A ground-state bootstrap for a spin-½ chain with XXZ, ZXX, XX and Z terms

Each site n ∈ ℤ has a spin ½, with Pauli matrices Xₙ, Yₙ, Zₙ, and

H = Σₙ [−XₙXₙ₊₁Zₙ₊₂ − ZₙXₙ₊₁Xₙ₊₂ + 1.5 XₙXₙ₊₁ − 0.5 Zₙ].

Without a trial state, bound ⟨Zₙ⟩ and the energy per site, e, in every translation-invariant ground state.

Bounds are rounded outwards (lower ones down, upper ones up). Widths and percentages come from the printed bounds.

A ground state is stationary and no local operator A can lower its energy, so ⟨[H, A]⟩ = 0 and ⟨A†[H, A]⟩ ≥ 0. Here

[H, Xₙ] = 2i(−0.5Yₙ − Xₙ₋₂Xₙ₋₁Yₙ − YₙXₙ₊₁Xₙ₊₂),
[H, Yₙ] = 2i(0.5Xₙ + 1.5Xₙ₋₁Zₙ + 1.5ZₙXₙ₊₁ + Xₙ₋₂Xₙ₋₁Xₙ − Zₙ₋₂Xₙ₋₁Zₙ − Xₙ₋₁ZₙZₙ₊₁ − Zₙ₋₁ZₙXₙ₊₁ + XₙXₙ₊₁Xₙ₊₂ − ZₙXₙ₊₁Zₙ₊₂),
[H, Zₙ] = 2i(−1.5Xₙ₋₁Yₙ − 1.5YₙXₙ₊₁ + Zₙ₋₂Xₙ₋₁Yₙ + Xₙ₋₁YₙZₙ₊₁ + Zₙ₋₁YₙXₙ₊₁ + YₙXₙ₊₁Zₙ₊₂).

A semidefinite program over locally translation-invariant density matrices on four spins gives only ⟨Zₙ⟩ ≥ −1. Each line adds one equation, or the real part of one inequality, rescaled and with its strings translated to the origin. It was picked for its gain and brevity, from up to 12 violated ones tried at that step. Its value at the previous optimum and the program's new bound follow. Any last steps that gained almost nothing are left out.
- A = X₁Y₂: ⟨3Z₁ + X₁X₂ − Y₁Y₂ − 2Z₁Z₂ + 2X₁X₃ − 2Z₁Z₃ + 3X₁Z₂X₃ + 2X₁X₂X₃X₄ − 2X₁X₂Y₃Y₄ − 2X₁Z₂X₃Z₄⟩ = 0 (was −7.00), and now ⟨Zₙ⟩ ≥ −0.649.
- A = Y₁ − Y₂: ⟨Z₁ − 6X₁X₂ − 3Z₁Z₂ + 6X₁X₂Z₃ − 4X₁Z₂X₃ + 6Z₁X₂X₃ + 4Z₁Z₂Z₃⟩ ≥ 0 (was −12.64), and now ⟨Zₙ⟩ ≥ −0.528.
- A = Z₁ + iY₁X₂: ⟨5Z₁ − 6X₁X₂ − 3X₁X₃ + 4X₁X₂Z₃ + 6Z₁X₂X₃ + 2Z₁X₂X₄⟩ ≥ 3 (was 0.76), and now ⟨Zₙ⟩ ≥ −0.504.

Starting afresh from ⟨Zₙ⟩ ≤ 1:
- A = 3Z₂ − iY₁X₂: ⟨Z₁ − 30X₁X₂ + 9Z₁Z₂ + 20X₁X₂Z₃ + 6X₁Z₂X₃ + 22Z₁X₂X₃ − 12Z₁Z₂Z₃⟩ ≥ 0 (was −2.00), and now ⟨Zₙ⟩ ≤ 0.981.
- A = X₁Y₂: ⟨3Z₁ + X₁X₂ − Y₁Y₂ − 2Z₁Z₂ + 2X₁X₃ − 2Z₁Z₃ + 3X₁Z₂X₃ + 2X₁X₂X₃X₄ − 2X₁X₂Y₃Y₄ − 2X₁Z₂X₃Z₄⟩ = 0 (was −0.89), and now ⟨Zₙ⟩ ≤ 0.966.

Starting afresh from e ≤ 2.261:
- A = 2Z₁ + iY₁X₂: ⟨9Z₁ − 15X₁X₂ − 6X₁X₃ + 10X₁X₂Z₃ + 12Z₁X₂X₃ + 4Z₁X₂X₄⟩ ≥ 6 (was −30.98), and now e ≤ 0.029.
- A = 2Y₁Z₂ − Z₁Y₂: ⟨5Z₁ − 30X₁X₂ + 24X₁X₃ + 26X₁X₂Z₃ + 14Z₁X₂X₃ − 8Z₁X₂X₄ − 8X₁X₃Z₄⟩ ≥ 0 (was −26.88), and now e ≤ −0.146.
- A = 3Z₂ + iX₁Y₂: ⟨13Z₁ − 30X₁X₂ − 9X₁X₃ + 22X₁X₂Z₃ + 20Z₁X₂X₃ + 6X₁X₃Z₄⟩ ≥ 9 (was −0.99), and now e ≤ −0.248.

The state may be averaged over complex conjugation and over the Pauli strings that commute with H, which settles many equations. With the remaining ones that fit the window (for single strings A within it), and the inequalities of all A on k adjacent spins, the bounds are as follows. Widths are those of e, relative to the estimate |e| ≈ 1.80917 from the trial state below.

spins | k | equations | ⟨Zₙ⟩ | e | width / |e| | time
3 | 1 | 0 | −0.951 to 1 | −2.216 to −0.192 | 112% | 0.09 s
4 | 2 | 2 | −0.496 to 0.951 | −1.907 to −0.390 | 84% | 0.1 s
5 | 3 | 10 | −0.386 to 0.648 | −1.816 to −0.661 | 64% | 0.8 s
6 | 3 | 46 | −0.355 to 0.583 | −1.8107 to −0.693 | 62% | 7 s

A matrix-product state of bond dimension 32 has ⟨Zₙ⟩ = −0.3148 and proves e ≤ −1.80917. On six spins:

conditions | ⟨Zₙ⟩
equations only | −0.544 to 0.888
equations, k = 1 | −0.437 to 0.888
equations, k = 2 | −0.378 to 0.839
equations, k = 3 | −0.355 to 0.583
e ≤ −1.80917 only | −0.336 to −0.297
equations, k = 3, e ≤ −1.80917 | −0.3170 to −0.3136

The interval from commutators, of width 0.938, is 24 times wider than the one from the trial energy, of width 0.039. On six spins positivity alone gives e ≥ −1.8107, and commutators add nothing to these digits. Without a trial state, the best bounds are −0.355 ≤ ⟨Zₙ⟩ ≤ 0.583 and −1.8107 ≤ e ≤ −0.693. They come from the first table's row for six spins. The programs' certificates are not printed.